Replacing the long-range repulsion in a 12-dot piece of the triangular lattice by a short-range lower bound

The dots, with one orbital each, lie on a triangular grid:

   1   2   3   4
 5   6       7   8
   9  10  11  12

The 20 nearest-neighbour bonds are 1–2–3–4, 5–6, 7–8, 9–10–11–12, 1–5, 1–6, 2–6, 3–7, 4–7, 4–8, 5–9, 6–9, 6–10, 7–11, 7–12 and 8–12. The Hamiltonian is H = −t Σ hᵢⱼ + U Σ nᵢ↑nᵢ↓ + Σ Vᵢⱼnᵢnⱼ, where hᵢⱼ = Σσ (c†ᵢσ cⱼσ + h.c.) hops along a bond. Here t = 1 and U = 4, so energies are in units of t. The last sum has each pair of dots once. At r spacings apart, Vᵢⱼ is 2/r rounded to 0.01.

E₀ is the lowest energy of this finite extended Hubbard model with four electrons. How much of the repulsion can a short-range model keep, while staying below it as an operator?

Bounds are rounded outwards (lower ones down, upper ones up), and the uniform repulsion W is rounded down. Errors come from the printed numbers.

Up to one-body terms the repulsion is ½Σᵢⱼ Vᵢⱼnᵢnⱼ, with Vᵢᵢ = U. Its rows for inequivalent dots are:
dot 1: 4.00, 2.00, 1.00, 0.67, 2.00, 2.00, 0.76, 0.55, 1.15, 1.00, 0.76, 0.58
dot 2: 2.00, 4.00, 2.00, 1.00, 1.15, 2.00, 1.15, 0.76, 1.00, 1.15, 1.00, 0.76
dot 5: 2.00, 1.15, 0.76, 0.55, 4.00, 2.00, 0.67, 0.50, 2.00, 1.15, 0.76, 0.55
dot 6: 2.00, 2.00, 1.15, 0.76, 2.00, 4.00, 1.00, 0.67, 2.00, 2.00, 1.15, 0.76

Put xᵢ = nᵢ − ρᵢ, with ρ = (0.36, 0.19, 0.19, 0.36, 0.41, 0.49, 0.49, 0.41, 0.36, 0.19, 0.19, 0.36) rounded from the symmetry-averaged density of H's numerical ground state, so that Σxᵢ = 0; all eigenvalues below are on such neutral vectors. If V − W is positive semidefinite on them, dropping ½x·(V − W)x can only lower the energy. This is Onsager's argument, and it leaves the repulsion W and a one-body potential. The simpler model's ground state, tried in the full H, also gives an upper bound. A uniform on-site W can be as large as V's least eigenvalue, 1.166, whose charge pattern is (0.17, −0.38, 0.38, −0.17, −0.26, 0.31, −0.31, 0.26, 0.17, −0.38, 0.38, −0.17). With W = 1.16, the dropped term's mean in H's numerical ground state is spread over V's eigenvectors as follows.

eigenvalue v | ⟨x²⟩ along it | ½(v − 1.16)⟨x²⟩
1.166 | 0.2857 | 0.001
1.419 | 0.2265 | 0.029
1.504 | 0.3541 | 0.061
1.540 | 0.3996 | 0.076
1.677 | 0.4098 | 0.106
2.074 | 0.2814 | 0.129
2.317 | 0.3125 | 0.181
3.191 | 0.2625 | 0.267
3.459 | 0.2311 | 0.266
4.716 | 0.1830 | 0.325
7.527 | 0.0282 | 0.090

A small semidefinite program then chooses, for each of three ranges, a W that is positive semidefinite on neutral vectors and makes that mean nearly least, and V − W ⪰ 0 is checked exactly after rounding. The table has one entry of each symmetry class where some W isn't 0.

dot or pair | V | W on-site | W up to one bond | W up to two bonds
1 | 4.00 | 1.57 | 2.71 | 3.32
2 | 4.00 | 0.83 | 2.40 | 2.92
5 | 4.00 | 1.21 | 2.56 | 3.48
6 | 4.00 | 1.56 | 2.35 | 2.99
1–2 | 2.00 | 0 | 0.83 | 1.16
1–5 | 2.00 | 0 | 0.78 | 1.45
1–6 | 2.00 | 0 | 0.64 | 1.24
2–3 | 2.00 | 0 | 0.70 | 0.93
2–6 | 2.00 | 0 | 0.59 | 1.03
5–6 | 2.00 | 0 | 0.59 | 1.33
1–3 | 1.00 | 0 | 0 | 0.16
1–9 | 1.15 | 0 | 0 | 0.57
1–10 | 1.00 | 0 | 0 | 0.24
2–5 | 1.15 | 0 | 0 | 0.39
2–7 | 1.15 | 0 | 0 | 0.18
2–10 | 1.15 | 0 | 0 | 0.15

Each interacting model's energy is certified by Cholesky factorization in every spin sector, in about 2.0 s. The best determinant found gives −5.443, which is 0.231 above the last row's upper bound. Errors are measured from that bound, as shares of this correlation energy.

W | largest eigenvalue of V − W | dropped term's mean in H's state | Σ⟨nᵢ↑nᵢ↓⟩ in the simpler model | E₀ ≥ | E₀ ≤ | lower bound's error
none (Hartree) | 7.53 | 3.255 | 0.35 | −9.161 | −5.367 | 1510%
uniform on-site | 6.37 | 1.531 | 0.28 | −7.300 | −5.559 | 704%
on-site | 6.14 | 1.264 | 0.27 | −7.052 | −5.529 | 597%
up to one bond | 2.89 | 0.302 | 0.23 | −5.984 | −5.666 | 134%
up to two bonds | 0.33 | 0.104 | 0.23 | −5.780 | −5.673 | 46%
all of V | 0.00 | 0.000 | 0.23 | −5.675 | −5.674 | –

Cutting V off in the fluctuations x, while keeping the one-body potential, isn't safe. Taking U alone or U and the bonds' Vᵢⱼ as W leaves least eigenvalues of −2.83 and −2.93 in V − W, and gives energies of about −3.071 and −5.395, both above E₀.